Ground-state bootstrap of a star of quartic oscillators

On the whole of ℝ⁴, with ħ = 1, H = ½(p_x² + p_y² + p_z² + p_w²) + V and
  V = 0.5(x⁴ + y⁴ + z⁴ + w⁴) + [(x² − w²)² + (x² − y²)²] + 0.5x²z².
Bound the ground energy E₀ on both sides.

Bounds, including derived ones, are rounded outwards (lower ones down, upper ones up). Widths and growth factors come from the printed numbers, and keep two significant digits.

Expanded, V = 2.5x⁴ − 2x²y² + 0.5x²z² − 2x²w² + 1.5y⁴ + 0.5z⁴ + 1.5w⁴. The ground state is invariant under w → −w, z → −z, y → −y, x → −x and (y, w) → (w, y). The partial derivatives of V are
  V_x = 10x³ − 4xy² + xz² − 4xw²
  V_y = −4x²y + 6y³
  V_z = x²z + 2z³
  V_w = −4x²w + 6w³
Stationarity, ⟨[H, O]⟩ = 0, gives
  O = xp_x: ⟨p_x²⟩ = 10⟨x⁴⟩ − 4⟨x²y²⟩ + ⟨x²z²⟩ − 4⟨x²w²⟩
  O = yp_y: ⟨p_y²⟩ = −4⟨x²y²⟩ + 6⟨y⁴⟩
  O = zp_z: ⟨p_z²⟩ = ⟨x²z²⟩ + 2⟨z⁴⟩
So E₀ = ⟨ε⟩, with ε = 7.5x⁴ − 6x²y² + 1.5x²z² − 6x²w² + 4.5y⁴ + 1.5z⁴ + 4.5w⁴.

Every state has ⟨O†O⟩ ≥ 0, and the ground state also has ⟨O†[H, O]⟩ ≥ 0, as O cannot lower its energy. For O = ∂_x + W, with a polynomial W, these are ⟨P⟩ ≥ 0 and ⟨N⟩ ≥ 0, where
  P = xV_x + W² − W_x, N = ½V_xx − 2WV_x + 0.5|∇W|², and likewise in the other variables.

From below:
  O = ∂_x + 1.1x: P₁ = 10x⁴ − 4x²y² + x²z² − 4x²w² + 1.21x² − 1.1
  O = ∂_y + y: P₂ = −4x²y² + 6y⁴ + y² − 1
  O = ∂_z + 1.2z: P₃ = x²z² + 2z⁴ + 1.44z² − 1.2
  O = ∂_w + w: P₄ = −4x²w² + 6w⁴ + w² − 1
  ε − 0.5P₁ − 0.5P₂ − 0.5P₃ − 0.5P₄ = 2.5x⁴ − 2x²y² + 0.5x²z² − 2x²w² + 1.5y⁴ + 0.5z⁴ + 1.5w⁴ − 0.605x² − 0.5y² − 0.72z² − 0.5w² + 2.15
This equals 1.57 + vᵀGv, where the positive pivots of G's Gaussian elimination show that it is a sum of squares:
  v = (w², z², y², x², 1), G = [1.5, 0, 0, −1, −0.25; 0, 0.5, 0, 0.25, −0.36; 0, 0, 1.5, −1, −0.25; −1, 0.25, −1, 2.5, −0.3025; −0.25, −0.36, −0.25, −0.3025, 0.58], pivots ≈ 1.5, 0.50, 1.5, 1.0, 0.038
Hence E₀ ≥ 1.57.

From above:
  O = ∂_x + 4.6x: N₅ = −92x⁴ + 36.8x²y² − 9.2x²z² + 36.8x²w² + 15x² − 2y² + 0.5z² − 2w² + 10.58
  O = ∂_y + 3.7y: N₆ = 29.6x²y² − 44.4y⁴ − 2x² + 9y² + 6.845
  O = ∂_z + 2z: N₇ = −4x²z² − 8z⁴ + 0.5x² + 3z² + 2
  O = ∂_w + 3.7w: N₈ = 29.6x²w² − 44.4w⁴ − 2x² + 9w² + 6.845
  −ε − 0.11N₅ − 0.14N₆ − 0.24N₇ − 0.14N₈ = 2.62x⁴ − 2.192x²y² + 0.472x²z² − 2.192x²w² + 1.716y⁴ + 0.42z⁴ + 1.716w⁴ − 1.21x² − 1.04y² − 0.775z² − 1.04w² − 3.5604
This equals −5.3 + vᵀGv:
  v = (w², z², y², x², 1), G = [1.716, 0, 0, −1.096, −0.52; 0, 0.42, 0, 0.236, −0.3875; 0, 0, 1.716, −1.096, −0.52; −1.096, 0.236, −1.096, 2.62, −0.605; −0.52, −0.3875, −0.52, −0.605, 1.7396], pivots ≈ 1.7, 0.42, 1.7, 1.1, 0.050
Hence E₀ ≤ 5.3.

Give weight 1 to x, y, z and w and weight 2 to each momentum. Both conditions, for all O up to a total weight, and stationarity, for products of two such O, form a semidefinite program in the moments. Its least and greatest ⟨H⟩ bound E₀, and its duals are checked exactly. The width between the bounds is relative to the zero-point energy, E₀ − min V ≈ 2.76.

constraints | free moments | lower | upper | width | seconds
⟨V⟩ with position moments only | 10 | 0 | none | — | 0.07
weight 2, without ⟨O†[H, O]⟩ ≥ 0 | 10 | 1.61 | none | — | 0.1
weight 2 (19 operators) | 10 | 1.61 | 5.24 | 1.3 | 0.1
weight 3 (55 operators) | 27 | 2.740 | 2.94 | 0.072 | 0.4
weight 4 (140 operators) | 60 | 2.75686 | 2.7627 | 0.0021 | 2
weight 5 (316 operators) | 127 | 2.7572092 | 2.757251 | 1.5×10⁻⁵ | 8
weight 6 (660 operators) | 245 | 2.75721471 | 2.75721504 | 1.2×10⁻⁷ | 99

Trial states give E₀ ≤ 2.770 (Hartree product) and E₀ ≤ 2.7572164 (15 oscillator states a variable). The bootstrap's upper bound passes the first at weight 4.

With constraints left out at weight 4, each bound's distance from the opposite end of the best interval, [2.75721471, 2.75721504], grows by the factor in brackets:

restriction | lower | upper
momenta appear in no product | 2.725 (×91) | 5.24 (×450)
no O above weight 2 mixes three variables | 2.75682 (×1.1) | 2.7632 (×1.1)
⟨O†O⟩ only to weight 3 | 2.742 (×43) | 2.834 (×14)
no O of weight 4 acts on x | 2.7490 (×23) | 2.851 (×17)
no O of weight 4 acts on z | 2.7551 (×6.0) | 2.791 (×6.2)

The same constraints bound other means. The further columns are uncertified.

mean of | certified at weight 4 | a loose optimum at weight 2, without ⟨O†[H, O]⟩ ≥ 0 | Hartree product state
x² | [0.2438, 0.2466] | 0.4619 | 0.24
y² | [0.2769, 0.2792] | 0.49 | 0.28
z² | [0.34557, 0.34656] | 0.43 | 0.35
x²y² | [0.0735, 0.0754] | 0.22 | 0.067
z²w² | [0.0953, 0.0968] | 0.21 | 0.095
y²w² | [0.0770, 0.0792] | 0.24 | 0.076
x⁴ | [0.1579, 0.1595] | 0.2133 | 0.15
p_x² | [1.0716, 1.0770] | 0.54 | 1.08

The loose optimum has ⟨x⁴⟩/⟨x²⟩² = 1.00, as if |x| took a single value, while the true ratio is in [2.596, 2.684]. The covariance of x² and y² is in [0.0046, 0.0079], so they are correlated. The variance of x is at least 0.243, so the dipole sum rule makes its polarizability at least 4 × 0.243² ≥ 0.236.